A ladder of bounds on the lowest ¹Σ⁺, ³Σ⁺ and ³Π levels of Li₂H₂⁶⁺ (line with spacings R, 2R and R, R = 1.25 bohr)

Two electrons move in the continuum around fixed nuclei: Li(1), H(1), Li(2) and H(2) lie on a line in that order, with spacings R, 2R and R, where R = 1.25. In atomic units Ĥ = h₁ + h₂ + 1/r₁₂, with h = −∇²/2 − 3/r_Li(1) − 1/r_H(1) − 3/r_Li(2) − 1/r_H(2). Energies omit the nuclear repulsion, 2·3/1.25 + 3/2.5 + 1/3.75 + 9/3.75 + 3/5 ≈ 9.267. The point group is C∞v, of whose rotations about the z axis only multiples of 45° are used to sort the states. In each of the sectors ¹Σ⁺ (totally symmetric), ³Σ⁺ and ³Π (transforming like x), the levels are E₀ ≤ E₁ ≤ …, with each multiplet counted once. Enclose E₀.

Bounds are rounded outwards (lower ones and ρ down, upper ones up). Percentage gaps come from the printed numbers.

The simplest bound unites the centres. With the hydrogen-like g_A = −∇²/2 − 8/r_A, h = (3/8)g_Li(1) + (1/8)g_H(1) + (3/8)g_Li(2) + (1/8)g_H(2), so dropping the repulsion and filling each g's shells gives at least −64 for singlets (1s²) and −40 for triplets (1s 2s). The states of h below −1.36 are counted by the eigenvalues above 1 of its Birman–Schwinger kernel. Expanding that in 2024 Sturmians, with a bound on the rest, shows that eigenvalue number 30 is at most 0.982, so there are only 29: 11×σ + 6×π + 2×δ + φ. Gaussian orbitals |i⟩ approximate those, and 5×σ + 2×π more allow for correlation. Bounds on their residuals prove h ≥ Σ eᵢ|i⟩⟨i| − 1.36(1 − P), where P projects on all 38. These are the main ones used below, with their radius about the centre of charge, their mean inverse distance from each kind of centre (which shows where they sit) and their e:

orbital | √⟨r²⟩ | ⟨1/r_Li(1)⟩ | ⟨1/r_H(1)⟩ | ⟨1/r_Li(2)⟩ | ⟨1/r_H(2)⟩ | e
1σ | 1.68 | 0.27 | 0.40 | 3.00 | 0.82 | −6.506
2σ | 2.21 | 2.97 | 0.85 | 0.27 | 0.20 | −6.333
3σ | 1.44 | 0.79 | 1.35 | 0.47 | 0.31 | −3.723
4σ | 2.62 | 0.29 | 0.40 | 0.91 | 1.32 | −3.213
1π | 2.1 | 0.41 | 0.51 | 0.67 | 0.46 | −2.902
2π | 2.3 | 0.66 | 0.59 | 0.49 | 0.36 | −2.734

¹Σ⁺ has 16·17/2 (σ⊗σ) + 8·9/2 (π⊗π) + 2·3/2 (δ⊗δ) + 1·2/2 (φ⊗φ) = 176 configurations. ³Σ⁺ has 16·15/2 (σ⊗σ) + 8·7/2 (π⊗π) + 2·1/2 (δ⊗δ) = 149 configurations. ³Π has 16·8 (σ⊗π) + 8·2 (π⊗δ) + 2·1 (δ⊗φ) = 146 configurations. Without repulsion a configuration has its bare energy, the sum of its e. A state with an electron outside P is only known to lie above −6.506 − 1.36 = −7.866, a ceiling on every bound from these orbitals. Bazley's projection restores part of the repulsion: by Cauchy–Schwarz, 1/r₁₂ is at least the operator that is (Q r₁₂ Q)⁻¹ on a set Q of configurations and 0 elsewhere, so that replacement lowers every level.

Alone in Q, a configuration is lifted by 1/⟨r₁₂⟩, which is less than its true ⟨1/r₁₂⟩, while the others stay at their bare energies. The lowest few are:

sector | configuration | bare | ⟨r₁₂⟩ | bare + 1/⟨r₁₂⟩ | ⟨1/r₁₂⟩
¹Σ⁺ | (1σ)² | −6.506 − 6.506 = −13.012 | 0.7303 | −11.64 | 1.87
¹Σ⁺ | 1σ 2σ | −6.506 − 6.333 = −12.839 | 3.765 | −12.57 | 0.271
¹Σ⁺ | (2σ)² | −6.333 − 6.333 = −12.666 | 0.7395 | −11.31 | 1.85
¹Σ⁺ | 1σ 3σ | −6.506 − 3.723 = −10.229 | 2.523 | −9.83 | 0.470
³Σ⁺ | 1σ 2σ | −6.506 − 6.333 = −12.839 | 3.766 | −12.57 | 0.270
³Σ⁺ | 1σ 3σ | −6.506 − 3.723 = −10.229 | 2.544 | −9.84 | 0.447
³Σ⁺ | 2σ 3σ | −6.333 − 3.723 = −10.056 | 1.853 | −9.52 | 0.649
³Σ⁺ | 1σ 4σ | −6.506 − 3.213 = −9.719 | 1.600 | −9.09 | 0.755
³Π | 1σ 1π | −6.506 − 2.902 = −9.408 | 2.139 | −8.94 | 0.610
³Π | 1σ 2π | −6.506 − 2.734 = −9.240 | 2.992 | −8.91 | 0.448
³Π | 2σ 1π | −6.333 − 2.902 = −9.235 | 3.148 | −8.92 | 0.398
³Π | 2σ 2π | −6.333 − 2.734 = −9.067 | 2.389 | −8.65 | 0.593

With Q made of all configurations of the lowest orbitals (35 s in all), each sector's first two levels are bounded as follows:

orbitals | size of Q in ¹Σ⁺ | E₀ ≥ | E₁ ≥ | size of Q in ³Σ⁺ | E₀ ≥ | E₁ ≥ | size of Q in ³Π | E₀ ≥ | E₁ ≥
1 | 1 | −12.839 | −12.666 | 0 | −12.839 | −10.229 | 0 | −9.408 | −9.240
2 | 3 | −12.574 | −11.642 | 1 | −12.574 | −10.229 | 0 | −9.408 | −9.240
3 | 6 | −12.572 | −11.640 | 3 | −12.572 | −9.834 | 0 | −9.408 | −9.240
4 | 10 | −12.572 | −11.625 | 6 | −12.571 | −9.829 | 0 | −9.408 | −9.240
7 | 16 | −12.571 | −11.586 | 10 | −12.571 | −9.821 | 5 | −9.240 | −9.067
12 | 27 | −12.571 | −11.580 | 18 | −12.571 | −9.821 | 18 | −9.021 | −8.933
18 | 47 | −12.571 | −11.578 | 34 | −12.571 | −9.815 | 36 | −9.019 | −8.931
29 | 91 | −12.570 | −11.561 | 71 | −12.570 | −9.814 | 80 | −9.018 | −8.931
33 | 123 | −12.570 | −11.544 | 100 | −12.570 | −9.812 | 107 | −9.017 | −8.930
38 | 176 | −12.570 | −11.451 | 149 | −12.570 | −9.811 | 146 | −9.016 | −8.930

For a normalized ψ of K symmetrized correlated Gaussians, λ = ⟨Ĥ⟩ is an upper bound and r = (Ĥ − λ)ψ is the residual. If λ < ρ ≤ E₁, then (Ĥ − E₀)(Ĥ − ρ) ≥ 0, which gives Temple's E₀ ≥ λ − ‖r‖²/(ρ − λ). Even with half its kinetic energy, h is certified to stay above −14. So with T the electrons' kinetic energy and any s > 0, Ĥ + c ≥ (T + s)/2 for c = 28 + s/2. Dividing the product by Ĥ + c discounts the residual's short wavelengths, and gives the weighted bound E₀ ≥ λ − μ(ρ + c)/(ρ − λ) for a certified μ ≥ 2⟨r|(T + s)⁻¹|r⟩. Both norms are rounded up far enough to cover the rounding of λ.

¹Σ⁺ has ρ = −11.451, s = 5 and c = 30.5:

K | λ | ‖r‖² | μ | Temple's bound | weighted bound | seconds
4 | −12.357 | 39.9 | 0.379 | −56.4 | −20.326 | 0.1
8 | −12.521 | 22.5 | 0.0686 | −33.6 | −13.743 | 0.3
16 | −12.553 | 14.6 | 0.0153 | −25.9 | −12.818 | 0.7
32 | −12.5589 | 5.74 | 0.00200 | −17.74 | −12.5933 | 1.7
64 | −12.55975 | 2.37 | 0.000193 | −14.70 | −12.56307 | 4.8
128 | −12.559829 | 0.916 | 1.53×10⁻⁵ | −13.386 | −12.560092 | 15
256 | −12.5598347 | 0.392 | 1.68×10⁻⁶ | −12.914 | −12.5598636 | 51

In the last row ρ − λ = 1.1088347, so the weighted bound subtracts 1.68×10⁻⁶·19.049/1.1088347 ≤ 0.0000289.

³Σ⁺ has ρ = −9.811, s = 10 and c = 33:

K | λ | ‖r‖² | μ | Temple's bound | weighted bound | seconds
4 | −12.357 | 39.9 | 0.349 | −28.1 | −15.536 | 0.2
8 | −12.521 | 22.5 | 0.0626 | −20.83 | −13.057 | 0.4
16 | −12.553 | 14.6 | 0.0143 | −17.88 | −12.674 | 0.8
32 | −12.5589 | 5.74 | 0.00187 | −14.65 | −12.5747 | 1.8
64 | −12.55975 | 2.38 | 0.000162 | −13.426 | −12.56112 | 4.5
128 | −12.559820 | 0.760 | 1.33×10⁻⁵ | −12.837 | −12.559933 | 13
256 | −12.55982518 | 0.387 | 1.17×10⁻⁶ | −12.701 | −12.55983506 | 54

In the last row ρ − λ = 2.74882518, so the weighted bound subtracts 1.17×10⁻⁶·23.189/2.74882518 ≤ 0.00000988.

³Π has ρ = −8.93, s = 10 and c = 33 (its Gaussians also reach ³Φ, which Bazley's bound puts above −7.866):

K | λ | ‖r‖² | μ | Temple's bound | weighted bound | seconds
4 | −8.926 | 16.7 | 0.0972 | no bound | no bound | 0.3
8 | −8.979 | 11.3 | 0.0354 | −239.6 | −26.369 | 0.7
16 | −9.002 | 6.95 | 0.0124 | −105.6 | −13.148 | 1.6
32 | −9.0087 | 3.36 | 0.00228 | −51.8 | −9.7061 | 3.6
64 | −9.0097 | 1.67 | 0.000391 | −30.0 | −9.1278 | 9.3
128 | −9.0099 | 0.803 | 8.33×10⁻⁵ | −19.1 | −9.0350 | 28
256 | −9.00999 | 0.307 | 3.06×10⁻⁵ | −12.85 | −9.01920 | 90

In the last row ρ − λ = 0.07999, so the weighted bound subtracts 3.06×10⁻⁵·24.07/0.07999 ≤ 0.00921.

Here are the lower bounds together. In brackets is each one's gap to the best upper bound, relative to the ionization energy (the ion's ground energy, from a separate trial function, less this level's upper bound: −6.504 + 12.559 = 6.055 for ¹Σ⁺, −6.504 + 12.559 = 6.055 for ³Σ⁺, −6.504 + 9.009 = 2.505 for ³Π).

method | ¹Σ⁺ | ³Σ⁺ | ³Π
united centres | −64 (850%) | −40 (453%) | −40 (1237%)
bare | −13.012 (7.5%) | −12.839 (4.6%) | −9.408 (16%)
Bazley, one configuration | −12.839 (4.6%) | −12.574 (0.23%) | −9.240 (9.2%)
Bazley, 38 orbitals | −12.570 (0.17%) | −12.570 (0.17%) | −9.016 (0.24%)
Temple | −12.914 (5.8%) | −12.701 (2.3%) | −12.85 (153%)
weighted | −12.5598636 (0.00048%) | −12.55983506 (0.00016%) | −9.01920 (0.37%)
E₀ ∈ | [−12.5598636, −12.5598347] | [−12.55983506, −12.55982518] | [−9.016, −9.00999]

³Σ⁺ − ¹Σ⁺ is in [−0.00000036, 0.00003842], so their order is undecided. ³Π − ¹Σ⁺ is in [3.5438347, 3.5498736], and the first row whose bound on ³Π proves that order is "bare". Adding at least 9.266 for the centres puts ¹Σ⁺ above −3.294, at least 5.706 above separated ground-state Li²⁺ + Li²⁺ + H⁺ + H⁺ (−9/2 − 9/2 = −9). Adding at least 9.266 for the centres puts ³Σ⁺ above −3.294, at least 5.706 above separated ground-state Li²⁺ + Li²⁺ + H⁺ + H⁺. The lowest triplet is ³Σ⁺, as the same methods give ³Π ≥ −9.016, ³Δ ≥ −8.116 and at least −7.866 in every other sector. The last trial functions have these means, which are not bounds (Σ runs over the electrons, and equivalent centres are averaged):

state | kinetic energy | r₁₂ | 1/r₁₂ | Σ1/r_Li(1) | Σ1/r_H(1) | Σ1/r_Li(2) | Σ1/r_H(2)
¹Σ⁺ | 8.941 | 3.78 | 0.270 | 3.238 | 1.239 | 3.266 | 1.021
³Σ⁺ | 8.941 | 3.78 | 0.270 | 3.238 | 1.239 | 3.266 | 1.021
³Π | 5.848 | 3.53 | 0.307 | 1.043 | 1.081 | 3.303 | 1.046